He⁺ in a spherical cavity with a screening cloud: local-energy bounds

In atomic units, H = −½∇² − 2/r + 3 − 4r² acts in the 3D continuum region r < 0.5, with ψ = 0 at r = 0.5. The terms after the first two are the potential of a uniform cloud of charge −1 that fills the ball. Bound E, the lowest level with ℓ = 1, from both sides. Levels are counted within that sector.

Bounds, including intermediate ones, are rounded outwards (lower ones down, upper ones up). Gaps and shortfalls come from the printed numbers.

The terms 3 − 4r² are at least 2. Removing the wall at r = 0.5 lowers every level, to the Coulomb level n = 1 + 1 = 2, so E ≥ −2²/(2·2²) + 2 = 1.500. A share 0.11 of the kinetic energy holds −2/r above its level n = 2, −0.5/0.11. The other 0.89 sees the empty cavity, whose lowest level exceeds 40.38, so E ≥ 0.89·40.38 − 0.5/0.11 + 2 ≥ 33.39. The tangent 2/r ≤ (11/32)/r² + 32/11 turns the empty cavity's Bessel order 3/2 into 5/4. That function's first positive zero exceeds 4.165, so E ≥ 4.165²/0.5 − 32/11 + 2 ≥ 33.78.

Put r = ½x and write the radial function as r f(x). On 0 < x < 1,
  Hf = [−2x f″ − 8f′ − (4 − 3x + x³)f]/x.
The boundary condition is f(1) = 0. If f > 0 inside, E lies between the extremes of the local energy e = Hf/f (Barta). For e to stay finite, f needs f′(0) = −½f(0) (the cusp) and f″(1) = −4f′(1).

For f = a₀ + a₁x + a₂x² + a₃x³ that means a₀ + 2a₁ = 0, a₀ + a₁ + a₂ + a₃ = 0 and 2a₁ + 5a₂ + 9a₃ = 0, so f = 8 − 4x − 11x² + 7x³ = (1 − x)(8 + 4x − 7x²). Then e = (260 + 40x − 29x² − 4x³ + 7x⁴)/(8 + 4x − 7x²), which is least near x = 0.23 and greatest at x = 1, so 31.3 ≤ E ≤ 54.8.

Degree 4 allows:
  f = (1 − x)(2 + x − 3x² + x³) = 2 − x − 4x² + 4x³ − x⁴,
  f′ = −1 − 8x + 12x² − 4x³,
  f″ = −8 + 24x − 12x²,
  x·Hf = 90x − 131x² + 26x³ + 17x⁴ + x⁵ − 4x⁶ + x⁷,
  e = (90 − 41x − 15x² + 2x³ + 3x⁴ − x⁵)/(2 + x − 3x² + x³).
Expand both polynomials in x^j(1 − x)^(5 − j):
j | numerator | denominator | ratio
0 | 90 | 2 | 45.0
1 | 409 | 11 | 37.2
2 | 721 | 21 | 34.3
3 | 611 | 18 | 33.9
4 | 248 | 7 | 35.4
5 | 38 | 1 | 38.0
The denominators are positive, so f has no other zero and e is a weighted mean of the ratios. Rows 3 and 0 prove 33.9 ≤ E ≤ 45.0.

Degree 8 does better:
  f = (1 − x)(384 + 192x − 394x² − 155x³ + 154x⁴ + 72x⁵ − 65x⁶ + 11x⁷) = 384 − 192x − 586x² + 239x³ + 309x⁴ − 82x⁵ − 137x⁶ + 76x⁷ − 11x⁸,
  f′ = −192 − 1172x + 717x² + 1236x³ − 410x⁴ − 822x⁵ + 532x⁶ − 88x⁷,
  f″ = −1172 + 1434x + 3708x² − 1640x³ − 4110x⁴ + 3192x⁵ − 616x⁶,
  x·Hf = 13640x − 6836x² − 20402x³ + 6233x⁴ + 16637x⁵ − 10577x⁶ + 912x⁷ + 354x⁸ + 104x⁹ − 76x¹⁰ + 11x¹¹,
  e = (13640 + 6804x − 13598x² − 7365x³ + 9272x⁴ − 1305x⁵ − 393x⁶ − 39x⁷ + 65x⁸ − 11x⁹)/(384 + 192x − 394x² − 155x³ + 154x⁴ + 72x⁵ − 65x⁶ + 11x⁷).
Expand both polynomials in x^j(1 − x)^(9 − j):
j | numerator | denominator | ratio
0 | 13640 | 384 | 35.5208
1 | 129564 | 3648 | 35.5164
2 | 531874 | 14966 | 35.5388
3 | 1233721 | 34719 | 35.5345
4 | 1779188 | 50086 | 35.5227
5 | 1653570 | 46551 | 35.5217
6 | 990661 | 27881 | 35.5318
7 | 369191 | 10389 | 35.5367
8 | 77764 | 2189 | 35.5249
9 | 7070 | 199 | 35.5276
Rows 1 and 2, rounded outwards, prove 35.5164 ≤ E ≤ 35.5389. Subdivision sharpens that to 35.5203 ≤ E ≤ 35.5301, with e least near x = 0.02.

The next level in the sector is Δ ≈ 77.0 higher. Polynomials fitted to flatten e about a numerical solution's energy, checked exactly, give:
degree | lower | upper | gap/Δ | seconds
5 | 34.9 | 36.1 | 0.016 | 0.007
7 | 35.517 | 35.541 | 3.1e-4 | 0.01
9 | 35.52855 | 35.52879 | 3.1e-6 | 0.02
11 | 35.5286658 | 35.5286672 | 1.8e-8 | 0.02

At E ≈ 35.53 the eigenfunction's series begins 1 − 0.5x − 1.53x² + 0.621x³ + 0.824x⁴ − 0.288x⁵, and f/384 begins 1 − 0.5x − 1.53x² + 0.622x³ + 0.805x⁴ − 0.214x⁵. The printed f of degree 8 has ⟨r⟩ ≈ 0.2912, against 0.2912 for the eigenfunction (both uncertified). Its bounds are 1.3e-4 Δ apart, while its mean energy agrees with E to 1e-8 Δ. The comparison bounds fall short of the best upper bound by 0.44 Δ (free atom), 0.028 Δ (shared kinetic energy) and 0.023 Δ (inverse-square tangent).

Local-energy bounds on the same level with ∂ψ/∂r = −σψ at r = 0.5:
σ | lower | upper
0 | 5.717 | 5.718
2 | 11.882 | 11.883
20 | 28.815 | 28.816
∞ (ψ = 0) | 35.528 | 35.529